Three qubits on a chain with XY exchange, and one mode with bond coupling

With Pauli matrices X, Y, Z and an untruncated oscillator a, in units of a's quantum,
H = 0.5(Z₁ + Z₂ + Z₃) − 0.25(X₁X₂ + Y₁Y₂ + X₂X₃ + Y₂Y₃) + a†a + 0.5(X₁X₂ + Y₁Y₂ − X₂X₃ − Y₂Y₃)(a + a†).
Bound the ground energy E from below, by sums of squares and by constraints on the ground state's moments.

Bounds are rounded outwards (lower ones down, upper ones up). Gaps and percentages come from the printed numbers, unless stated otherwise.

H is real and commutes with Z₁Z₂Z₃ and the relabelling (3 → 1, 1 → 3, a → −a). A Ritz state with up to 16 quanta gives E ≤ −2.57657, which is S ≈ 1.08 below the uncoupled level at −1.500. Dropping the square A†A with A = 0.5(X₁X₂ + Y₁Y₂ − X₂X₃ − Y₂Y₃) + a leaves −1 + 0.5(Z₁ + Z₂ + Z₃) − 0.25(X₁X₂ + Y₁Y₂ + X₂X₃ + Y₂Y₃) + 0.5(Z₁Z₂ + X₁X₃ + Y₁Y₃ + Z₂Z₃), so E ≥ −2.7248, a gap of 0.14 S.

Any other squares A†A may be dropped too, if what remains acts on the qubits alone. Letting A combine a, a† and qubit operators of the same symmetry gives −2.6098, closing 78% of that gap. Further terms in A, the best pair first, with the runners-up in brackets:
X₁X₃a and X₁X₃a†: −2.5969, 86% closed (in their place, the pair with Y₁Y₃a would reach about −2.5969 and that with X₁Z₂X₃a −2.5969).
(X₁X₂a + X₂X₃a) and (X₁X₂a† + X₂X₃a†): −2.5925, 89% closed (in their place, the pair with (Y₁Y₂Z₃a + Z₁Y₂Y₃a) would reach about −2.5925 and that with Z₂a −2.5929).
(i(Y₁X₂Z₃a + Z₁X₂Y₃a)) and (i(Y₁X₂Z₃a† + Z₁X₂Y₃a†)): −2.5798, 98% closed (in their place, the pair with (i(X₁Y₂a + Y₂X₃a)) would reach about −2.5825 and that with Z₂a −2.5897).

Pruned and rounded, such a certificate is H = R + Σ Qᵢⱼvᵢ†vⱼ, with Q positive semidefinite and given by its lower triangle:
v = (X₁X₂ − X₂X₃, Y₁Y₂ − Y₂Y₃, Z₁Z₂ − Z₂Z₃, i(X₁Z₂Y₃ − Y₁Z₂X₃), a, a†),
Q = [0.256; 0.255, 0.256; 0.018, 0.018, 0.076; −0.071, −0.071, −0.082, 0.101; 0.476, 0.476, −0.045, −0.052, 0.972; 0.024, 0.024, 0.045, −0.052, 0, 0.028].
Expanding reproduces H's terms with oscillators, here up to adjoints and relabelling:
X₁X₂a: 0.476 + 0.024 = 0.5
Y₁Y₂a: 0.476 + 0.024 = 0.5
a†a: 0.972 + 0.028 = 1
Z₁Z₂a: −0.045 + 0.045 = 0
iX₁Z₂Y₃a: 0.052 − 0.052 = 0
What remains is R = −1.406 + 0.5(Z₁ + Z₂ + Z₃) − 0.072(X₁X₂ + Y₁Y₂ + X₂X₃ + Y₂Y₃) + 0.51(Z₁Z₂ + Z₂Z₃) + 0.184(X₁X₃ + Y₁Y₃) + 0.354Z₁Z₃, whose lowest eigenvalue gives E ≥ −2.629. This short version closes 65% of the first gap.

Allowing every A that is linear in the oscillator is the same as minimizing ⟨H⟩ over moments of degree 2 with all ⟨A†A⟩ ≥ 0, and gives −2.5798. An eigenstate also has ⟨[H, O]⟩ = 0, which that optimum violates. Of the most violated cases, these four gain most, with shares from unrounded bounds:
[H, Z₁a] = 0.5i(X₁Y₂ − Y₁X₂) + 0.5(Z₁X₂X₃ + Z₁Y₂Y₃) − Z₁a − 0.5i(X₁Y₂a − Y₁X₂a) + i(X₁Y₂a² + X₁Y₂a†a − Y₁X₂a² − Y₁X₂a†a) has the mean 0.13. Imposed alone, it closes 24% of what is left.
[H, Z₁Z₂a] = 0.5(X₁X₂ + Y₁Y₂) − 0.5i(Z₁X₂Y₃ − Z₁Y₂X₃) − Z₁Z₂a − 0.5i(Z₁X₂Y₃a − Z₁Y₂X₃a) − i(Z₁X₂Y₃a² + Z₁X₂Y₃a†a − Z₁Y₂X₃a² − Z₁Y₂X₃a†a) has the mean −0.13. Imposed alone, it closes 24% of what is left.
[H, iX₁Y₃a] = 0.5i(X₁Y₂ − X₂Y₃) + 0.5(X₁X₂Z₃ + Z₁Y₂Y₃) + X₁X₃a − Y₁Y₃a − iX₁Y₃a + 0.5(X₁X₂Z₃a − Z₁Y₂Y₃a) + X₁X₂Z₃a² + X₁X₂Z₃a†a + Z₁Y₂Y₃a² + Z₁Y₂Y₃a†a has the mean −0.13. Imposed alone, it closes 8.6% of what is left.
[H, iX₁Z₂Y₃a] = 0.5(X₁X₂ + Y₂Y₃) + 0.5i(X₁Y₂Z₃ − Z₁X₂Y₃) + 0.5(X₁X₂a − Y₂Y₃a) + X₁Z₂X₃a − Y₁Z₂Y₃a − iX₁Z₂Y₃a + X₁X₂a² + X₁X₂a†a + Y₂Y₃a² + Y₂Y₃a†a has the mean 0.13. Imposed alone, it closes 8.6% of what is left.
A ground state has ⟨O†[H, O]⟩ ≥ 0 as well, since O cannot lower its energy. One case limits the fourth moment:
O = a²: ⟨X₁X₂a†²a + Y₁Y₂a†²a − X₂X₃a†²a − Y₂Y₃a†²a + 2a†²a²⟩ ≤ 0.

In the table O runs over the products whose commutator fits the degree, and ⟨Oᵢ†[H, Oⱼ]⟩ is a positive matrix. A row keeps the bound from a subset of its constraints if that came out higher.
constraints | moments | lower bound | gap/S | time
degree 2: squares | 59 | −2.5798 | 0.0030 | 20 ms
and [H, O] | 59 | −2.5789 | 0.0022 | 20 ms
and O†[H, O] | 59 | −2.5789 | 0.0022 | 90 ms
degree 4: squares alone | 137 | −2.5797 | 0.0029 | 0.2 s
and O†[H, O] for O = a² | 137 | −2.5786 | 0.0019 | 90 ms
and [H, O] | 137 | −2.57709 | 4.8e-4 | 0.1 s
and O†[H, O] | 137 | −2.57709* | 4.8e-4 | 1 s
*Proved, but the solver was too inaccurate to tell whether these constraints give more.
Squares of degree 4 alone gain nothing beyond numerical accuracy, as their quartic terms cannot cancel. The solver's residuals are bounded with the ground state's ‖aᵏψ‖ ≤ 2ᵏ, which follows from taking those powers for O. Maximizing ⟨H⟩ under the last row's constraints gives E ≤ −2.5700 with no trial state.

With ⟨H⟩ held below the Ritz bound, the sixth row encloses these moments of the equal mixture of ground states:
moment | first row's optimum (uncertified) | proved
⟨Z₁⟩ | −0.540 | [−0.516, −0.509]
⟨Z₂⟩ | 0.079 | [0.01, 0.04]
⟨X₁X₂⟩ | 0.159 | [0.154, 0.160]
⟨Y₁Y₂⟩ | 0.159 | [0.154, 0.160]
⟨X₁X₂a⟩ | −0.950 | [−0.948, −0.941]
⟨Y₁Y₂a⟩ | −0.950 | [−0.948, −0.941]
⟨a²⟩ | 1.900 | [1.88, 1.90]
⟨a†a⟩ | 1.880 | [1.85, 1.87]